Stability against breakup of charges (−1, −1, −1, −1, +3) of masses (3, 2, 2, 2, 1)

Five point charges move in continuous three-dimensional space, with H = Σ pᵢ²/2mᵢ + Σᵢ<ⱼ qᵢqⱼ/rᵢⱼ and ħ = 1. Particles 1 to 5 have charges −1, −1, −1, −1, +3 and masses 3, 2, 2, 2, 1. E is the bottom of the spectrum, at zero total momentum. No exclusion principle is imposed, as if identical particles were bosons or all had different internal states. Labels such as 15 name groups of particles. Is there a bound state, and by how much?

All bounds are rounded outwards (lower ones down, upper ones up). Percentages come from the printed numbers and, except the first trial function's, are rounded down.

By the HVZ theorem the continuum starts at the lowest breakup into two fragments. A trial energy proves binding only against lower bounds on those. A fragment with no attraction counts as 0, and a pair with attraction −g/r and ν = 1/mᵢ + 1/mⱼ has −g²/(2ν). Triples are bounded below by a verified local energy (Barta) or by their pairs, and quadruples by a splitting into triples. Upper bounds come from Gaussians or from their own breakups. Rounded outwards:
15: g = 3, ν = 4/3, energy −3.375
25, 35, 45: g = 3, ν = 1.5, energy −3
125, 135, 145: [−5.5636, −5.5538], at least 64% below its pair 15
235, 245, 345: [−5.1720, −5.1595], at least 71% below its pair 25
1235, 1245, 1345: [−6.8756, −6.6340]
2345: [−6.4975, −6.2797]

The breakups, up to symmetry, are:
fragments | their charges | energy
1235 + 4 | 0, −1 | [−6.8756, −6.6340]
2345 + 1 | 0, −1 | [−6.4975, −6.2797]
125 + 34 | +1, −2 | [−5.5636, −5.5538]
235 + 14 | +1, −2 | [−5.1720, −5.1595]
234 + 15 | −3, +2 | −3.375
123 + 45 | −3, +2 | −3
1234 + 5 | −4, +3 | 0
The lowest is 1235 + 4.

A first trial function is exp(−Σ aᵢⱼrᵢⱼ²), with a₁₅ = 1.2, a₂₅ = a₃₅ = a₄₅ = 0.32 and the rest zero. Its kinetic energy is (3/2)Σaν ≈ (3/2)(1.2 × 4/3 + 3 × 0.32 × 1.5) ≈ 4.56. Each ⟨1/r⟩ is √(8/(πΩ)), where Ω is the pair's resistance in a network of conductances aᵢⱼ: Ω₁₂ = Ω₁₃ = Ω₁₄ = 3.958, Ω₁₅ = 0.8333, Ω₂₃ = Ω₂₄ = Ω₃₄ = 6.250, Ω₂₅ = Ω₃₅ = Ω₄₅ = 3.125. The potential energy is 3 × 0.8021 − 3 × 1.748 + 3 × 0.6383 − 9 × 0.9027 ≈ −9.05. The total, about −4.49, is 35% short of −6.8756.

Sums of such Gaussians, symmetrized and with every aᵢⱼ locally optimized as a random search adds terms, under a growing cap on their widths, give in ball arithmetic the upper bounds U. Margins are relative, and rounded down.
Gaussians | U | margin below −6.8756 | below −6.6340 (no proof) | seconds
1 | −5.77 | −16.1% | −13.1% | 0.04
4 | −6.63 | −3.58% | −0.0603% | 0.2
12 | −6.79 | −1.25% | 2.35% | 1.0
35 | −6.8276 | −0.699% | 2.91% | 3.4
100 | −6.8328 | −0.623% | 2.99% | 11
300 | −6.8336 | −0.611% | 3.00% | 49

The best U is 0.20 below the fragments' own upper bound, but two upper bounds prove nothing. Binding stays unproved until 1235 + 4 can be shown to lie above −6.8336. A separate splitting of H into triples gives E ≥ −7.592, so the binding energy is at most 0.958.

In the last trial state (⟨1/r⟩ is rounded so as to raise the energy, and ⟨r⟩ is uncertified):
pairs | qᵢqⱼ | ⟨1/r⟩ | ⟨r⟩ | ⟨r⟩ of the pair alone
12, 13, 14 | +1 | 1.1064 | 1.26 | –
15 | −3 | 2.0461 | 0.754 | 0.667
23, 24, 34 | +1 | 0.89767 | 1.55 | –
25, 35, 45 | −3 | 1.5045 | 1.10 | 0.750